Free energy of a four-state model with exclusions on the square lattice

Each site of the infinite square lattice is in one of the states a, b, c, d. Nearest neighbours may not form the pairs bd, cc or dd, in either order. The states have activities (1, 1, 1, 2). Bound κ = lim Z^(1/N), where Z sums these weights on a rectangle of N sites with free boundaries. The free energy per site is −kT ln κ.

Bounds are rounded outwards (lower ones down, upper ones up), and the gaps between them come from the printed numbers.

Let λₙ and μₙ be the growth factors of Z per row on an open strip and on a cylinder, with rows of n sites. Building Z column by column instead uses a matrix S that is symmetric, because the weights are mirror symmetric. Rayleigh's principle for S, with half of a strip as trial vector, gives κ^(n−m) ≥ λₙ/λₘ for odd m < n, and tr Sⁿ gives κⁿ ≤ μₙ for even n (Calkin–Wilf).

Each growth factor is the top eigenvalue of a transfer matrix T. Rows equivalent under spatial symmetry form one class. Entry (i, j) sums the weights of all rows of class j that can follow one of class i. Rows that are forbidden, or that nothing can follow, are left out.

Strip of 1, on a, b, c, d: T = [1 1 1 2; 1 1 1 0; 1 1 0 2; 1 0 1 0] has the characteristic factor x⁴ − 2x³ − 6x² + 2x + 2, so λ₁ ≈ 3.5032.
Strip of 2, on aa, ab, ac, ad, bb, bc, cd: T = [1 2 2 4 1 2 4; 1 2 2 2 1 2 2; 1 2 1 4 1 1 2; 1 1 2 2 0 1 2; 1 2 2 0 1 2 0; 1 2 1 2 1 1 2; 1 1 1 2 0 1 2] maps (52, 41, 40, 31, 30, 34, 27) to (544, 428, 416, 323, 312, 354, 283), so 416/40 ≤ λ₂ ≤ 283/27. Numerically, λ₂ ≈ 10.433. Closing it changes nothing, so μ₂ = λ₂.
Cylinder of 3, on aaa, aab, aac, aad, abb, abc, acd, bbb, bbc: T = [1 3 3 6 3 6 12 1 3; 1 3 3 4 3 6 8 1 3; 1 3 2 6 3 4 8 1 2; 1 2 3 4 1 4 8 0 1; 1 3 3 2 3 6 4 1 3; 1 3 2 4 3 4 6 1 2; 1 2 2 4 1 3 6 0 1; 1 3 3 0 3 6 0 1 3; 1 3 2 2 3 4 4 1 2] maps (59, 51, 47, 38, 43, 42, 32, 35, 36) to (1489, 1285, 1194, 957, 1081, 1054, 804, 877, 914), so 877/35 ≤ μ₃ ≤ 1194/47. Numerically, μ₃ ≈ 25.192.

Each eigenvalue lies between a Rayleigh quotient and the largest ratio (Tv)ᵢ/vᵢ of a positive vector (Collatz–Wielandt), and what follows uses those enclosures unrounded, or the exact values. The table takes the best m, and gives the least gap so far in ln κ over the estimated entropy, Δ ≈ 0.99 per site. The time at n = 5 includes finding μ₅.
n | m | κ ≥ | κ ≤ | gap/Δ | time
2 | 1 | 2.9781 | 3.2301 | 8.2% | <0.01 s
3 | 1 | 2.9940 | – | 7.7% | <0.01 s
4 | 3 | 3.0083 | 3.0384 | 1.0% | <0.01 s
5 | 3 | 3.0085 | – | 1.0% | 0.01 s
6 | 5 | 3.0086 | 3.0170 | 0.28% | 0.05 s
7 | 5 | 3.0086 | – | 0.28% | 0.05 s
8 | 7 | 3.0086 | 3.0116 | 0.10% | 1 s
9 | 7 | 3.0086 | – | 0.10% | 1 s

Parity matters here: μ₃^(1/3) = 2.931 is below κ.

Altogether 3.0086 ≤ κ ≤ 3.0116, so 1.10147 ≤ ln κ ≤ 1.10248. With all weights raised to the powers 1 ∓ 0.1, μ₈ gives κ ≤ 2.9801 and κ ≤ 3.0460. As ln κ is convex in that power, chords to κ ≥ 3.0086 bound its slope, the mean log weight per site: 0.095 ≤ ⟨ln w⟩ ≤ 0.124. So the entropy has 0.977 ≤ ln κ − ⟨ln w⟩ ≤ 1.008.